Is there a gap in a weighted Fredkin chain?

Each site of an infinite chain has the states |u⟩, |d⟩, and H = Σhᵢ, where hᵢ acts on 3 consecutive sites as P₁ + 2P₂, with orthogonal projectors on
P₁: |udu⟩ − |uud⟩
P₂: |dud⟩ − 2|udd⟩
Bound Δ, the infimum of the positive spectrum over all finite defects and domain walls between zero-energy states.

Lower bounds on the levels εₘ are rounded down.

The moves conserve the count N(d). Up to period 3, the repeating patterns on which no term acts are u and d.

On 4 sites, h₁+h₂ splits the strings on which it acts into connected classes:
uuud uudu uduu: [[1,−1,0], [−1,2,−1], [0,−1,1]]/2, eigenvalues 0, 1/2, 3/2
uudd udud: [[21,−13], [−13,9]]/10, characteristic polynomial 5x² − 15x + 1, eigenvalues (15 − √205)/10, (15 + √205)/10
uddu duud dudu: [[16,0,−8], [0,5,−5], [−8,−5,9]]/10, characteristic polynomial x(5x² − 15x + 9), eigenvalues 0, (15 − 3√5)/10, (15 + 3√5)/10
uddd dudd ddud: [[8,−4,0], [−4,10,−4], [0,−4,2]]/5, eigenvalues 0, 6/5, 14/5

On 5 sites, h₁+h₂+h₃ has these lowest classes:
uuuud uuudu uuduu uduuu: [[1,−1,0,0], [−1,2,−1,0], [0,−1,2,−1], [0,0,−1,1]]/2, characteristic polynomial x(x − 1)(2x² − 4x + 1), eigenvalues 0, (2 − √2)/2, 1, (2 + √2)/2
uuudd uudud uuddu uduud ududu: [[21,−13,0,0,0], [−13,14,0,−5,0], [0,0,21,0,−13], [0,−5,0,10,−5], [0,0,−13,−5,14]]/10, characteristic polynomial (4x² − 14x + 5)(20x³ − 90x² + 85x − 4), eigenvalues 0.0496, (7 − √29)/4, 1.26, (7 + √29)/4, …
uuddd ududd uddud duudd dudud: [[21,−13,0,0,0], [−13,25,−8,0,0], [0,−8,20,0,−8], [0,0,0,21,−13], [0,0,−8,−13,13]]/10, characteristic polynomial 625x⁵ − 6250x⁴ + 21850x³ − 30975x² + 14864x − 764, eigenvalues 0.0582, 0.832, 2.04, 3.19, …
udduu duuud duudu duduu: [[16,0,0,−8], [0,5,−5,0], [0,−5,10,−5], [−8,0,−5,9]]/10, characteristic polynomial x(20x³ − 80x² + 91x − 26), eigenvalues 0, 0.432, 1.37, 2.20
udddu duddu dduud ddudu: [[16,−8,0,0], [−8,20,0,−8], [0,0,5,−5], [0,−8,−5,9]]/10, characteristic polynomial x(25x³ − 125x² + 179x − 74), eigenvalues 0, 0.736, 1.41, 2.86

Lower bounds. Let εₘ be the least nonzero level of m consecutive terms with open ends. Terms more than 2 apart commute, so their products are ≥ 0, and ‖h‖ ≤ 2. Squaring the block and adding its translates, as Knabe did, then gives Δ ≥ (mεₘ − 2² × 2)/(m − 2), which no length below makes positive. A semidefinite program also looks for a γ for which H² − γH splits into positive m-term pieces and positive distant products, so Δ ≥ γ.
m | largest matrix | εₘ ≥ | in the class of | unknowns in the program | γ | seconds
3 | 5 | 0.0496 | uuudd | 12 | fails (≈ −0.31) | 0.01
4 | 9 | 0.0384 | uuuudd | 54 | none | 0.02
5 | 14 | 0.0310 | uuuuudd | 200 | none | 0.03
6 | 28 | 0.0258 | uuuuuudd | – | not run | 0.01
7 | 48 | 0.0219 | uuuuuuudd | – | not run | 0.02
8 | 90 | 0.0188 | uuuuuuuudd | – | not run | 0.05
9 | 165 | 0.0165 | uuuuuuuuudd | – | not run | 0.1

Upper bounds. H maps a finite defect in such patterns only to other shapes and positions of it, and any positive level among these is at least Δ (z is the Bloch phase per step, tried at ±1). A search of hundreds of defects for low levels gave these examples:
- …ddd u ddd… only hops, in steps of 1. On it 5H = 10 − 4z − 4z⁻¹. At z = 1 this is 2/5.
- …uuu d uuu… only hops, in steps of 1. On it 2H = 2 − z − z⁻¹. Its rank is 0 at z = 1 but 1 at z = −1. So a band rises continuously from zero, as about 0.50 times the squared change in wave number.

Hence Δ = 0, and no block of any length could give a positive bound.